Do 3pσ and 3dπ cross in BBe⁸⁺?

An electron in ℝ³ has H = −½Δ − 5/r_A − 4/r_B in atomic units, with A and B fixed R apart. In ξ = (r_A+r_B)/R and η = (r_B−r_A)/R, the level 3pσ has axial angular momentum m = 0, one node in ξ and one node in η, and 3dπ has m = 1, no node in ξ and one node in η (the names are those of the united atom). Are their energies E(R) ever equal?

Bounds are rounded outwards (lower ones down, upper ones up). The column "apart by at least" and the percentage come from the printed bounds.

3pσ starts from charge 9's 3p as −9/2 − 8R². 2sσ and 3pσ never cross, so at large R they end at −25/8 (n = 2 on A) and −2 (n = 2 on B), 3pσ with parabolic numbers n₁ = 1, n₂ = 0. There it is about −2 − 5/R + 15/(4R²).
3dπ starts from charge 9's 3d as −9/2 − (4/7)R². 2pπ and 3dπ never cross, so at large R they end at −25/8 (n = 2 on A) and −2 (n = 2 on B), 3dπ with parabolic numbers n₁ = 0, n₂ = 0. There it is about −2 − 5/R.
These series put 3pσ lower at small R and 3dπ lower at large R.

With E = −2p²/R², 2r_Ar_B(H−E) is the sum of X = −∂(ξ²−1)∂ + m²/(ξ²−1) + p²(ξ²−1) − 9Rξ on ξ > 1 and Y = −∂(1−η²)∂ + m²/(1−η²) + p²(1−η²) − Rη on |η| < 1. 3pσ pairs X's second eigenvalue α with Y's second β, and 3dπ the lowest with the second. As α + β grows with p and vanishes at the level, a level is above a trial energy exactly when its α + β > 0 there. On Laguerre and Legendre series, X and Y are diagonal plus a sum of squares. Dropping the squares beyond a cut gives exact floors under α and β, and zeroing the coefficients beyond it gives ceilings.
At R = 1 and p = 1.54, 3pσ has α ≤ −3.16 and β ≤ 3.11, so α + β ≤ −0.05; 3dπ has α ≥ −7.21 and β ≥ 7.35, so α + β ≥ 0.14. So 3pσ < −2(1.54/1)² < 3dπ.
At R = 1.5 and p = 2.22, 3pσ has α ≥ −4.2 and β ≥ 4.4, so α + β ≥ 0.2; 3dπ has α ≤ −9.1 and β ≤ 8.9, so α + β ≤ −0.2. So 3dπ < −2(2.22/1.5)² < 3pσ.
Hence they cross between 1 and 1.5. At 1.5, cuts at N Laguerre and L Legendre terms give:
N | L | 3dπ | 3pσ | apart by at least | time
3 | 3 | [−5.53, −4.46] | [−4.63, −4.23] | overlap | 20 ms
3 | 5 | [−4.517, −4.508] | [−4.280, −4.273] | 0.228 | 20 ms
3 | 7 | [−4.509, −4.508] | [−4.274, −4.273] | 0.234 | 10 ms

Bisecting [1, 1.5], with cuts that enclose each level to 1/30 of their difference before rounding:
R | 3pσ | 3dπ | lower | N, L (each the larger of the two levels')
1.2 | [−4.566, −4.565] | [−4.620, −4.619] | 3dπ | 3, 6
1.1 | [−4.668, −4.667] | [−4.644, −4.643] | 3pσ | 3, 6
1.15 | [−4.617, −4.616] | [−4.633, −4.632] | 3dπ | 3, 6
1.12 | [−4.6473, −4.6471] | [−4.6398, −4.6396] | 3pσ | 3, 6
1.14 | [−4.6268, −4.6266] | [−4.6353, −4.6351] | 3dπ | 3, 6
1.13 | [−4.63696, −4.63694] | [−4.63749, −4.63747] | 3dπ | 4, 6
1.125 | [−4.6422, −4.6420] | [−4.6387, −4.6385] | 3pσ | 3, 6
1.128 | [−4.6391, −4.6389] | [−4.6380, −4.6379] | 3pσ | 4, 6
A crossing lies in [1.128, 1.13], a range of 0.18%. The product RE falls as R grows, by the virial theorem, so the energy there is between 1.13×(−4.637)/1.128 ≥ −4.646 and 1.128×(−4.6389)/1.13 ≤ −4.630, using long cuts for 3pσ's floor at 1.13 and its ceiling at 1.128.

There, uncertified, 3pσ has kinetic energy 3.48, ⟨ξ⟩ = 1.86 and ⟨η⟩ = −0.40 in its eigenfunctions of X and Y, and 3dπ has 4.38, 1.84 and −0.07, so the slopes differ by 0.90/1.13 ≈ 0.80.

Since RE falls, on a stretch [x, y] the difference 3pσ − 3dπ is at least (y × 3pσ's floor at y − x × 3dπ's ceiling at x)/y:
on [2.65, 3], (2.65×3.85 − 3×3.35)/3 ≥ 0.0508;
on [2.33, 2.65], (2.33×4.04 − 2.65×3.5)/2.65 ≥ 0.0521;
on [2.06, 2.33], (2.06×4.2 − 2.33×3.66)/2.33 ≥ 0.0533;
on [1.86, 2.06], (1.86×4.32 − 2.06×3.83)/2.06 ≥ 0.0705;
on [1.7, 1.86], (1.7×4.41 − 1.86×3.98)/1.86 ≥ 0.0506;
on [1.58, 1.7], (1.58×4.47 − 1.7×4.1)/1.7 ≥ 0.0544;
on [1.5, 1.58], (1.5×4.5 − 1.58×4.21)/1.58 ≥ 0.0621.
That excludes a crossing from 1.5 to 3.